The ground-state spin of Fe₈ as an 8-site fragment of the triangular lattice

All 8 sites are Fe³⁺ (s = 5/2). H = Σ J Sᵢ·Sⱼ over 9 bonds (model values, cm⁻¹):
J = 40 on 1–3, 1–4, 2–3, 3–4, 4–5, 5–6, 5–8, 6–7, 6–8
Without diagonalizing, which total spin from 0 to 20 has the least energy E(S)? M is the total Sᶻ.

Bounds are rounded outwards (lower ones down, upper ones up). Differences and the percentage come from the printed bounds.

Lieb–Mattis fails on the loop 1–3–4–1, with its 3 antiferromagnetic bonds. A best collinear state turns 2, 4, 6 down and frustrates 1–3, 5–8, for an energy −2250 + 2×500 = −1250 and |M| = 5. Others tie with it at |M| = 0.

S(A) sums the spins on the sites A, and a ⊗ b → c gives the sizes of two spins and of their sum. In a coupled state Sᵢ acts as gᵢS(A) (projection theorem), with g = 1 at first. Joining A to B adds the energy K times the product S(A)·S(B), where K = Σ J gᵢgⱼ over the bonds between them:
  Align S(1,5) to 5: g = 1/2.
  S₂ with S₃, 5/2 ⊗ 5/2 → 0: product (0 − 8.75 − 8.75)/2 = −8.75, K = 40, energy −350.
  S(1,5) with S₄, 5 ⊗ 5/2 → 5/2: product (8.75 − 30 − 8.75)/2 = −15, K = 2×40×(1/2) = 40, energy −600; g scales by (30 − 15)/8.75 = 12/7 and −5/7.
  S(1,4,5) with S₈, 5/2 ⊗ 5/2 → 2: product (6 − 8.75 − 8.75)/2 = −5.75, K = 40×(6/7) = 240/7, energy −1380/7; g scales by 1/2 and 1/2.
  S(1,4,5,8) with S₇, 2 ⊗ 5/2 → 9/2: product (24.75 − 6 − 8.75)/2 = 5, K = 0, energy 0; g scales by (6 + 5)/24.75 = 4/9 and 5/9.
  S(1,4,5,7,8) with S₆, 9/2 ⊗ 5/2 → 2: product (6 − 24.75 − 8.75)/2 = −13.75, K = 40×(4/21) + 40×(5/9) + 40×(2/9) = 2440/63, energy −33550/63.
So min E ≤ −350 − 600 − 1380/7 − 33550/63 < −1679.6, with S = 2 carried by S(1,4…8). A matrix-product state certifies E(0) ≤ −1803.8. Any sector with a lower bound above that is out.

Split H − 180M into solvable pieces, whose minima add up to a lower bound. M′ is a piece's own M:
  40 S₂·S₃ − 80M′ is least at 5/2 ⊗ 5/2 → 1: 40×(−7.75) − 80×1 = −390; likewise S₆·S₇
  40 S₄·S₅ − 80M′ is least at 5/2 ⊗ 5/2 → 1: 40×(−7.75) − 80×1 = −390
  20 S(1,3,4)² − 100M′ is least at spin 3/2: 20×3.75 − 100×(3/2) = −75; likewise S(5,6,8)²
The pieces' fields total 100 on 1, 8; 80 on 2, 7; 100 + 80 = 180 on 3, 4, 5, 6. The field missing on single spins costs at most 2×80×(5/2) + 2×100×(5/2) = 900. Subtract the squares' s(s+1) terms, 1050. The sum is −2×390 − 390 − 2×75 − 900 − 1050 = −3270, so at M = S, E(S) ≥ −3270 + 180S. That reaches −1803.8 at S ≈ 8.15, and excludes S ≥ 9.

A moment bound minimizes ⟨H⟩ requiring only ⟨O†O⟩ ≥ 0 for spin polynomials O of a given degree (at degree 3, scalars and vectors on connected sites), and that S² acts as S(S+1) in the moments used. Optimality adds two facts about a sector's lowest state: ⟨[H, Sᵢ·Sⱼ×Sₖ]⟩ = 0, and ⟨[O, [H, O]]⟩ ≥ 0 for O = Σ c Sᵢ·Sⱼ. Certified bounds on E(S) (costs are for S = 0), with a dash where one wasn't run:
S | multiplets | degree 1 (16 moments, <0.1 s) ≥ | degree 2 (230, 0.1 s) ≥ | + optimality (230, 0.2 s) ≥ | + degree 3 (620, 0.5 s) ≥ | trial ≤
0 | 2666 | −2100.1 | −1832.8 | −1826.7 | −1808.2 | −1803.8
1 | 7700 | −2100.1 | −1833.1 | −1827.9 | −1810.4 | −1799.6
2 | 11,900 | −2100.1 | −1832.7 | −1827.9 | −1811.3 | −1793.6
3 | 14,875 | −2100.1 | −1831.2 | −1826.7 | −1810.8 | −1793.8
4 | 16,429 | −2100.1 | −1825.9 | −1821.8 | −1805.9 | −1797.2
5 | 16,576 | −2098.2 | −1804.6 | −1799.8 | – | –
6 | 15,520 | −2071.8 | −1750.1 | – | – | –
7 | 13,600 | −2011.2 | −1658.1 | – | – | –
8 | 11,200 | −1914.8 | −1530.4 | – | – | –
The spins not listed are already excluded.

Degree 1 removes none; degree 2 removes S = 6, 7 and 8; optimality removes S = 5; degree 3 removes none. E(0) is enclosed to 4.4 cm⁻¹ (0.24% of 1803.8). The bounds don't decide among S = 0 to 4. The trial energy for S = 1 is 4.2 cm⁻¹ above that for 0, and E(1) is enclosed to 10.8.

Uncertified, symmetrized ⟨Sᵢ·Sⱼ⟩ at S = 0 in the last relaxation (trial state in brackets), for one bond of each symmetry class: −3.94 (−3.93) on 1–3, −4.78 (−4.72) on 1–4, −7.80 (−7.79) on 2–3, −2.46 (−2.49) on 3–4, −7.24 (−7.23) on 4–5.